An electron on a dipole of charges ±1 at a separation of 1.5: a lower bound from the local energy, built term by term

An electron moves around two fixed point charges on the z axis: A, of charge 1, at z = −0.75, and B, of charge −1, at z = 0.75. Its distances are a from A and b from B. E is the ground-state energy. In atomic units, without the constant Coulomb energy between A and B,
  H = −∇²/2 + V, with V = 1/b − 1/a.
A large variational calculation gives E ≈ −0.031467 (computed), and the continuum starts at 0. The task is to prove a lower bound without a basis set.

Use the prolate spheroidal coordinates λ = 2(a + b)/3 and μ = 2(a − b)/3, and let p = λ² − μ², so that λ ≥ 1, −1 ≤ μ ≤ 1 and V = 8μ/(3p). The lowest state is unique and has no nodes, so it is a function of λ and μ. With Δ = ∇²,
  |∇λ|² = 16(λ² − 1)/(9p), |∇μ|² = 16(1 − μ²)/(9p), ∇λ·∇μ = 0, Δλ = 32λ/(9p), Δμ = −32μ/(9p).

The local energy of φ = exp(−S) is
  W = Hφ/φ = V + ΔS/2 − |∇S|²/2.
For any state ψ of this form, integration by parts gives ⟨ψ|H − W|ψ⟩ = ∫|∇ψ − ψ∇φ/φ|²/2 ≥ 0, so E ≥ inf W (Barta's inequality). Here S must be finite inside the region. It may have cusps, but no kink across a surface, which would add a delta function to W. W is concave in the coefficients of S, so optimizing them is a convex problem with one constraint for each configuration, and only a few constraints are active. Adding a multiple of f to S changes W at the rate Δf/2 − ∇S·∇f. It can raise the best bound by at most its coefficient times the sum of these rates, weighted by the active constraints' Lagrange multipliers. Limits are for ε → 0⁺. Where W diverges, the constraint is that its leading coefficient is not negative, and the rates are those of that coefficient. The rates use the printed coefficients. Multipliers and optimized values are only computed. The multipliers add up to 1, apart from those where W diverges, and negligible ones are left out. “Proved” means that W ≥ the bound, with its denominators cleared, was verified rigorously for all configurations by Bernstein subdivision. Proved bounds are rounded down, and the gaps and their percentages come from the bounds and E as printed.

Start with S = αλ + βμ, for which
  W = −8α²(λ² − 1)/(9p) − 8β²(1 − μ²)/(9p) + 16αλ/(9p) + 8(3 − 2β)μ/(9p).
With β = 1 and α = 0.53, E ≥ −0.27 is proved, which leaves a gap of 0.24 to the computed E.
At the optimum, the active constraints are:
  (1) λ = 1/ε + 1, μ = 1 (far away, on the axis, on the side of B): W → −8α²/9, multiplier 0.75
  (2) λ = 1, μ = −0.62 (between A and B, 0.29 from A): W = −8β²/9 + 40000α/13851 + 24800β/13851 − 12400/4617, multiplier 0.25
Constraint (2) lies on λ = 1, where
  W = −8β²/9 + 16α/(9(1 − μ²)) + 8(3 − 2β)μ/(9(1 − μ²)).

Each new term comes from a scan of simple ones, with constants sized from the variational wave function. Every candidate in turn is added, with all the coefficients roughly optimized, and one is picked by how much of the gap it closes, with a penalty for a long Δf. The other candidates shown are sampled afterwards, favouring those that gain, but leaving out any that beat it or nearly tie. Pairs of the candidates shown are tried too, though some may be skipped. A pair is kept only if it looks clearly better than those tried that include the term picked and have no tiny coefficient. The search also tries dropping a term that it added earlier, or changing any constant in it. These tries are reported only when they are adopted.

Round 1. About 55 candidates are tried for a term γf, including these:
  f = μ³, Δf = 32(μ − 2μ³)/(3p).
  f = ln(λ), Δf = 16(1/λ² + 1)/(9p).
  f = ln(2 + λ), Δf = (32λ/(2 + λ) − 16(λ² − 1)/(2 + λ)²)/(9p).
  f = 1/λ², Δf = 32(1/λ² − 3/λ⁴)/(9p).
With all the coefficients optimized again:
  f | rates at (1), (2) | weighted sum | best γ | bound
  μ³ | 0, −3.3 | −0.83 | −0.028 | −0.232
  ln(λ) | 0, 2.9 | 0.73 | 0.44 | −0.078
  ln(2 + λ) | 0, 0.96 | 0.24 | 1.2 | −0.054
  1/λ² | 0, −5.8 | −1.5 | −0.19 | −0.153
Keep ln(2 + λ), so that S = αλ + βμ + γ ln(2 + λ).
With γ = 1.16, β = 0.97 and α = 0.213, E ≥ −0.055 is proved, which leaves a gap of 0.024.
At the optimum, the active constraints are:
  (1) λ = 3.5, μ = −0.61 (2.2 from A): multiplier 0.94
  (2) λ = 1, μ = −0.61 (between A and B, 0.29 from A): multiplier 0.06

Round 2. About 50 candidates are tried for a term δf, including these:
  f = μ²/(20 + λ), Δf = (32(1 − 3μ²)/(20 + λ) − 32λμ²/(20 + λ)² + 32μ²(λ² − 1)/(20 + λ)³)/(9p).
  f = μ/(2 + λ), Δf = (−32μ/(2 + λ) − 32λμ/(2 + λ)² + 32μ(λ² − 1)/(2 + λ)³)/(9p).
  f = ln(3 − μ), Δf = (32μ/(3 − μ) − 16(1 − μ²)/(3 − μ)²)/(9p).
  f = μ²/(0.5 + μ²), Δf = 64(1 − 9μ² + 2μ⁴)/(9(1 + 2μ²)³(λ² − μ²)).
  f = 1/(3 − μ), Δf = (32(1 − μ²)/(3 − μ)³ − 32μ/(3 − μ)²)/(9p).
One more from the sample is left out, because its weighted sum of rates is unreliable.
With all the coefficients optimized again:
  f | rates at (1), (2) | weighted sum | best δ | bound
  μ²/(20 + λ) | 0.0042, 0.082 | 0.0089 | 1.9 | −0.0406
  μ/(2 + λ) | −0.010, 0.19 | 0.002 | no gain (meaning under about 1% of what is left to gain)
  ln(3 − μ) | −0.0036, −0.069 | −0.0075 | −2.8 | −0.0354
  μ²/(0.5 + μ²) | −0.044, −0.83 | −0.091 | −0.056 | −0.0493
  1/(3 − μ) | 0.0020, 0.038 | 0.0042 | 5.2 | −0.0348
Keep 1/(3 − μ), so that S = αλ + βμ + γ ln(2 + λ) + δ/(3 − μ).
With δ = 5.2, γ = 1.1, β = 0.642 and α = 0.172, E ≥ −0.0349 is proved, which leaves a gap of 0.0034.
At the optimum, the active constraints are:
  (1) λ = 4, μ = −0.7 (2.5 from A): multiplier 0.76
  (2) λ = 4, μ = 0.56 (2.6 from B): multiplier 0.2
  (3) λ = 1, μ = −0.69 (between A and B, 0.23 from A): multiplier 0.04

Round 3. About 50 candidates are tried for a term ηf, including these:
  f = ln(λ).
  f = ln(2 + μ), Δf = (16(μ² − 1)/(2 + μ)² − 32μ/(2 + μ))/(9p).
  f = λ², Δf = 32(3λ² − 1)/(9p). It makes ε²W → −32η²/9 at λ = 1/ε + 1, μ = 0, so η = 0.
  f = 1/λ, Δf = −32/(9λ³p).
  f = 1/(1.5 − μ), Δf = (32(1 − μ²)/(1.5 − μ)³ − 32μ/(1.5 − μ)²)/(9p).
  f = λ/(2 + λ), Δf = 64(1 + 2λ)/(9(2 + λ)³(λ² − μ²)).
  f = μ²/(20 + λ).
With all the coefficients optimized again:
  f | rates at (1), (2), (3) | weighted sum | best η | bound
  ln(λ) | −0.092, −0.091, 3.4 | 0.048 | 0.057 | −0.0323
  ln(2 + μ) | −0.0015, −0.077, −0.12 | −0.021 | −0.024 | −0.0343
  1/λ | 0.036, 0.036, −3.4 | −0.10 | −0.031 | −0.0327
  1/(1.5 − μ) | 0.0097, −0.11, 0.28 | −0.0034 | −0.069 | −0.0347
  λ/(2 + λ) | −0.024, −0.024, 0.75 | 0.0070 | 0.24 | −0.0330
  μ²/(20 + λ) | 0.0014, −0.0051, 0.047 | 0.0019 | 0.23 | −0.0345
Keep ln(λ), so that S = αλ + βμ + γ ln(2 + λ) + δ/(3 − μ) + η ln(λ).
With η = 0.058, δ = 5.22, γ = 0.884, β = 0.6397 and α = 0.1908, E ≥ −0.03236 is proved, which leaves a gap of 0.00089.
At the optimum, the active constraints are:
  (1) λ = 4.6, μ = −0.69 (2.9 from A): multiplier 0.81
  (2) λ = 1.45, μ = −0.7 (0.56 from A): multiplier 0.14
  (3) λ = 1/ε + 1, μ = 0 (far away, in the midplane): W → −8α²/9, multiplier 0.03
  (4) λ = 1.4, μ = 0.56 (0.63 from B): multiplier 0.02
Constraint (3) lies on λ = 1/ε + 1, where
  W → −8α²/9.

Round 4. About 45 candidates are tried for a term ζf, including these:
  f = λμ², Δf = 32(λ − 2λμ²)/(9p).
  f = ln(100 + λ²), Δf = (32(3λ² − 1)/(100 + λ²) + 64(λ² − λ⁴)/(100 + λ²)²)/(9p).
  f = μ²/(20 + λ).
  f = ln(3 − μ²), Δf = (32(3μ² − 1)/(3 − μ²) + 64(μ⁴ − μ²)/(3 − μ²)²)/(9p).
  f = μ/(20 + λ), Δf = (−32μ/(20 + λ) − 32λμ/(20 + λ)² + 32μ(λ² − 1)/(20 + λ)³)/(9p).
  f = μ³.
One more from the sample is left out, because its weighted sum of rates is unreliable.
With all the coefficients optimized again:
  f | rates at (1), (2), (3), (4) | weighted sum | best ζ | bound
  λμ² | 0.033, 0.91, 0, −1.4 | 0.13 | no gain
  ln(100 + λ²) | −0.0051, 0.040, 0, 0.037 | 0.0022 | 0.19 | −0.03223
  μ²/(20 + λ) | 0.0013, 0.012, 0, −0.056 | 0.0016 | 0.25 | −0.03204
  ln(3 − μ²) | −0.017, −0.20, 0, 0.38 | −0.034 | −0.013 | −0.03192
  μ/(20 + λ) | 0.000242, 0.0107, 0, −0.0819 | 0.000056 | no gain
  μ³ | −0.074, −0.89, 0, −0.38 | −0.19 | −0.0030 | −0.03183
Keep μ³, so that S = αλ + βμ + γ ln(2 + λ) + δ/(3 − μ) + η ln(λ) + ζμ³.
With ζ = −0.003, η = 0.057, δ = 5.104, γ = 0.885, β = 0.6526 and α = 0.1892, E ≥ −0.03184 is proved, which leaves a gap of 0.00037.

In all, S = 0.1892λ + 0.6526μ + 0.885 ln(2 + λ) + 5.104/(3 − μ) + 0.057 ln(λ) − 0.003μ³
gives E ≥ −0.03184. The gap is 0.16% of the first one, and 1.2% of the binding energy. Optimized, all the terms give −0.03183, and leaving out one that was added earlier would give:
  without ln(2 + λ): −0.054
  without 1/(3 − μ): −0.0418
  without ln(λ): −0.0342